Electron capture from hydrogen (n = 3) into O⁷⁺ (n = 18)

An electron in ℝ³ has H = −½Δ − 8/r_A − 1/r_B in atomic units, with A and B fixed R apart. In ξ = (r_A+r_B)/R and η = (r_B−r_A)/R, the level 19xπ of OH⁸⁺ has axial angular momentum m = 1, no node in ξ and 17 nodes in η, and 20yπ has one more in η (the names are those of the united atom). How close do their energies E come for 120 ≤ R ≤ 200?

Bounds are rounded outwards (lower ones down, upper ones up). Percentages and the tables' bounds on the gap come from the printed numbers.

A's n = 18 parabolic state with n₁ = 0, n₂ = 16 has E ≈ −8/81 − 1/R − 54/R² − 3070/R³, and B's n = 3 state with n₂ = 1 has E ≈ −1/18 − 8/R − 36/R² + 72/R³. To order 1/R these uncertified curves meet at 7/(7/162) = 162, and with all their terms at 156. Their combinations have 16 + 1 = 17 or 18 nodes in η.

With E = −2p²/R², 2r_Ar_B(H−E) is the sum of X = −∂(ξ²−1)∂ + 1/(ξ²−1) + p²(ξ²−1) − 9Rξ on ξ > 1 and Y = −∂(1−η²)∂ + 1/(1−η²) + p²(1−η²) − 7Rη on |η| < 1. Both levels use X's lowest eigenvalue α, with Y's 18th or 19th β. Those never coincide, so 19xπ and 20yπ can't cross. As α + β grows with p and vanishes at a level, the level is above a trial energy exactly when α + β > 0 there. On Laguerre and Legendre series, X and Y are diagonal plus a sum of squares. Dropping the squares beyond a cut gives exact floors under α and β, and zeroing the coefficients beyond it gives ceilings.
At R = 154.60671 and p = 36.0749, 19xπ has α ≤ −1289.48154 and β ≤ 1289.48150, so α + β ≤ −0.00004, and 20yπ has α ≥ −1289.48155 and β ≥ 1289.48167, so α + β ≥ 0.00012. In Y, 1301(1−η²) − 1082η crests at η = −0.42 with the value 1526.0, 236.5 above 19xπ's β ≈ 1289.5, so the electron has to tunnel from B to A.

At 154.60671, cuts at N Laguerre and L Legendre terms give:
N | L | 19xπ | 20yπ | apart by at least | time
4 | 53 | [−0.108945, −0.108888] | [−0.108898, −0.108871] | overlap | 60 ms
4 | 57 | [−0.1088976, −0.1088887] | [−0.1088919, −0.1088887] | overlap | 60 ms
5 | 57 | [−0.10888931, −0.10888888] | [−0.10888898, −0.10888877] | overlap | 60 ms
5 | 61 | [−0.108888986, −0.108888905] | [−0.108888913, −0.108888869] | overlap | 70 ms
6 | 61 | [−0.1088889084, −0.1088889070] | [−0.1088888726, −0.1088888712] | 0.0000000344 | 60 ms
7 | 66 | [−0.1088889072, −0.1088889071] | [−0.1088888714, −0.1088888713] | 0.0000000357 | 70 ms

From 120 to 200 the two trade places. The last column has each one's probability (uncertified) of being on B's side of the crest in Y's potential.
R | 19xπ | 20yπ | gap ≤ | on B
120 | [−0.125, −0.124] | [−0.115, −0.114] | 0.011 | 0.72, 0.01
154.6063 | [−0.10888904, −0.10888903] | [−0.10888893, −0.10888892] | 1.2×10⁻⁷ | 0.97, 0.03
154.6066 | [−0.108888938, −0.108888937] | [−0.108888892, −0.108888891] | 4.7×10⁻⁸ | 0.81, 0.19
154.60671 | [−0.10888890718, −0.10888890717] | [−0.10888887137, −0.10888887136] | 3.59×10⁻⁸ | 0.51, 0.49
154.6068 | [−0.108888890, −0.108888889] | [−0.108888848, −0.108888847] | 4.3×10⁻⁸ | 0.24, 0.76
154.607 | [−0.108888863, −0.108888862] | [−0.108888782, −0.108888781] | 8.2×10⁻⁸ | 0.05, 0.95
200 | [−0.1057, −0.1056] | [−0.0965, −0.0964] | 0.0093 | <0.01, >0.99

A table says nothing between its rows, but the product RE falls as R grows, by the virial theorem. So on a stretch [x, y] the gap is at least (y × 20yπ's floor at y − x × 19xπ's ceiling at x)/y. For instance,
on [185, 200], (185×0.1064 − 200×0.0965)/200 ≥ 0.00192;
on [175, 185], (175×0.1071 − 185×0.0999)/185 ≥ 0.00141;
on [168.2, 175], (168.2×0.1076 − 175×0.1025)/175 ≥ 0.000918;
on [154.606715, 154.606741], (154.606715×0.108888906 − 154.606741×0.108888864)/154.606741 ≥ 2.36×10⁻⁸;
on [154.606689, 154.606715], (154.606689×0.108888912 − 154.606715×0.108888871)/154.606715 ≥ 2.26×10⁻⁸;
on [154.606661, 154.606689], (154.606661×0.108888919 − 154.606689×0.108888876)/154.606689 ≥ 2.32×10⁻⁸;
on [132, 140.2], (132×0.1183 − 140.2×0.1107)/140.2 ≥ 0.000680;
on [120, 132], (120×0.1249 − 132×0.1121)/132 ≥ 0.00144.
70 stretches prove a gap of at least 2.00×10⁻⁸, 95 stretches (7.1 s) prove 3.30×10⁻⁸, and 140 stretches (12 s) prove 3.52×10⁻⁸. So the least gap is in [3.52×10⁻⁸, 3.59×10⁻⁸], which fixes it to 2.0%; its top end is 6.5×10⁻⁵% of hydrogen's n = 3 binding energy.

The slopes of the two series differ by 7/R² − 36/R³ − 9427/R⁴ = 0.000265 at R = 155. With that, Landau–Zener theory (no bound) gives even odds of capture in one passage at the radial speed π(3.59×10⁻⁸)²/(2 ln 2 × 0.000265) = 1.1×10⁻¹¹.